Extended Bose–Hubbard model on the edge-centred triangular lattice at filling 1

Each site of the infinite edge-centred triangular lattice (a B site divides each bond of a triangular lattice of A sites) holds any number of bosons, n = b†b. An A site (1/4 of all) has 6 neighbours, and a B site has 2 neighbours.
H = −Σ_⟨ij⟩ K_ij + ½ Σ_⟨ij⟩ n_i n_j + Σ u_i, with K_ij = b_i†b_j + h.c. and u = 2n(n − 1).
Bound e, the lowest energy per site at mean density ⟨n⟩ = 1.

Bounds and percentage ranges are rounded outwards (lower ends down, upper ends up). Gaps and other percentages come from the printed numbers.

Anderson's bound writes H as a sum of overlapping cluster Hamiltonians h, each at least its lowest level. A chemical potential handles the density: replacing u by v = u − 2n shifts e by −2. Each h conserves N = Σ n, so small N can be diagonalized (levels at or near the minimum are rounded down, to certified floors). For the tail of large N, h is bounded by a sum of one-site floors, since ±K_ij ≤ n_i + n_j, and n_i n_j ≥ 0.
A bond, from A to B, has h = −K₁₂ + ½n₁n₂ + (1/6)v₁ + ½v₂. On |0, 2⟩, |1, 1⟩, |2, 0⟩ it is [0, −√2, 0; −√2, −5/6, −√2; 0, −√2, 0]. For N = 0…6 the lowest levels are 0, −1.721, −2.4597, −2.439, −1.71, −0.296, 1.792. For whole n the floor is (1/3)n² − (5/3)n ≥ 2n − 10 on A and n² − 3n ≥ 2n − 6 on B, so h ≥ 2N − 16, which is at least −2 from N = 7 on. So e ≥ 2 + 3/2 × (−2.4597) ≥ −1.690.

For the star of bonds around an A site, let h be u − 1.13n at the centre, plus the mean of 3u − 3.39n − 6K + 3n n_centre over its 6 neighbours. For N = 0…10 the lowest levels are 0, −3.313, −5.475, −7.018, −8.111, −8.825, −9.1834, −9.1836, −8.809, −8.056, −6.935, and none is below −5.459 from there to N = 17. For whole n the floor is 2n² − 9.13n ≥ 2.4n − 16.59 on the centre and n² − 2.565n ≥ 2.4n − 5.93 on each of 6 tips, so h ≥ 2.4N − 52.17, which is at least −8.97 from N = 18 on. The stars add up to H with u replaced by u − 1.13n, so e ≥ 1.13 + 1/4 × (−9.1836) ≥ −1.166.

Trial states bound e from above. The best Gutzwiller product of one-site states that was found has probabilities P(0), P(1), … ≈ 0.219, 0.471, 0.253, 0.052, 0.005, <0.001, … with |⟨b⟩| = 1.04 on A, and 0.239, 0.585, 0.164, 0.012, <0.001, … with |⟨b⟩| = 0.89 on B. From its unrounded amplitudes, on-site energy 1.0435, neighbours' interaction 0.8207 and hopping −2.7879 give e ≤ −0.923. Products of clusters of 2 and 1 sites, holding 1/6 of the bonds, give −0.941. Those of 4 sites, holding 1/2 of the bonds, give −0.979.

In the table, a cluster's bonds first have equal weights within a class, each with its share of its ends. Then each u, n, K_ij and n_i n_j gets its own weight. The chemical potential is optimized for every entry. Sectors up to the listed N (lower for a row's smaller clusters) are certified one by one, on symmetric states, which hold the lowest level by Perron–Frobenius. Gaps from the reweighted bounds to −0.979 are relative to T = 2.80, the size of the hopping energy in the cluster product.
clusters | sites | N ≤ | states in the largest sector | e ≥ (equal) | e ≥ (reweighted) | gap | seconds
bonds | 2 | 24 | 25 | −1.690 | −1.690 | 25% | 0.09
hexagons | 6 | 21 | 11252 | −1.237 | −1.237 | 9.2% | 2
stars | 7, 3 | 24 | 3221 | −1.220 | −1.166 | 6.7% | 1

Once averaged over the lattice's symmetries, a state has the same ⟨n⟩, ⟨u⟩ and ⟨K⟩ throughout each class, and reweighting exploits that. The optimum of the equally weighted stars has these uncertified averages:
part | averages | its best share of the class's u or K
α: 1 A site of degree 6 | ⟨n⟩ = 1.17, ⟨u⟩ = 1.82 | 0.99
β: 6 B sites of degree 1 | ⟨n⟩ = 0.97, ⟨u⟩ = 0.74 | 0.99
6 bonds α–β | ⟨K⟩ = 1.94 | 0.99
γ: 1 B site of degree 2 | ⟨n⟩ = 0.90, ⟨u⟩ = 0.69 | 0.01
δ: 2 A sites of degree 1 | ⟨n⟩ = 1.05, ⟨u⟩ = 1.02 | 0.01
2 bonds γ–δ | ⟨K⟩ = 1.85 | 0.01
After reweighting, and leaving out any cluster whose bonds get almost no weight, ⟨u⟩ = 1.80 on A sites, ⟨u⟩ = 0.70 on B sites and ⟨K⟩ = 1.92 on bonds. Leaving the weights of n, of u or of the bonds unoptimized gives −1.186, −1.198 or −1.208. With all weights free, also making equivalent sites agree on every P(n) up to n = 4 adds nothing visible. Thus −1.166 ≤ e ≤ −0.979, and the Gutzwiller bound is too high by 2.0% to 8.7% of T.

With the hopping scaled by s, using reweighted stars:
s | e ≥ | Gutzwiller e ≤ | its largest |⟨b⟩|
1/4 | 0.559 | 0.669 | 0.69
1/2 | 0.113 | 0.287 | 0.82
3/4 | −0.484 | −0.263 | 0.96
5/4 | −1.910 | −1.645 | 1.10
3/2 | −2.688 | −2.404 | 1.14
2 | −4.300 | −3.984 | 1.20
As e is concave in s, the true hopping energy at s = 1 is at least (−4.3 + 0.979)/1 = −3.321 and at most (−0.979 − 0.113)/0.5 = −2.184.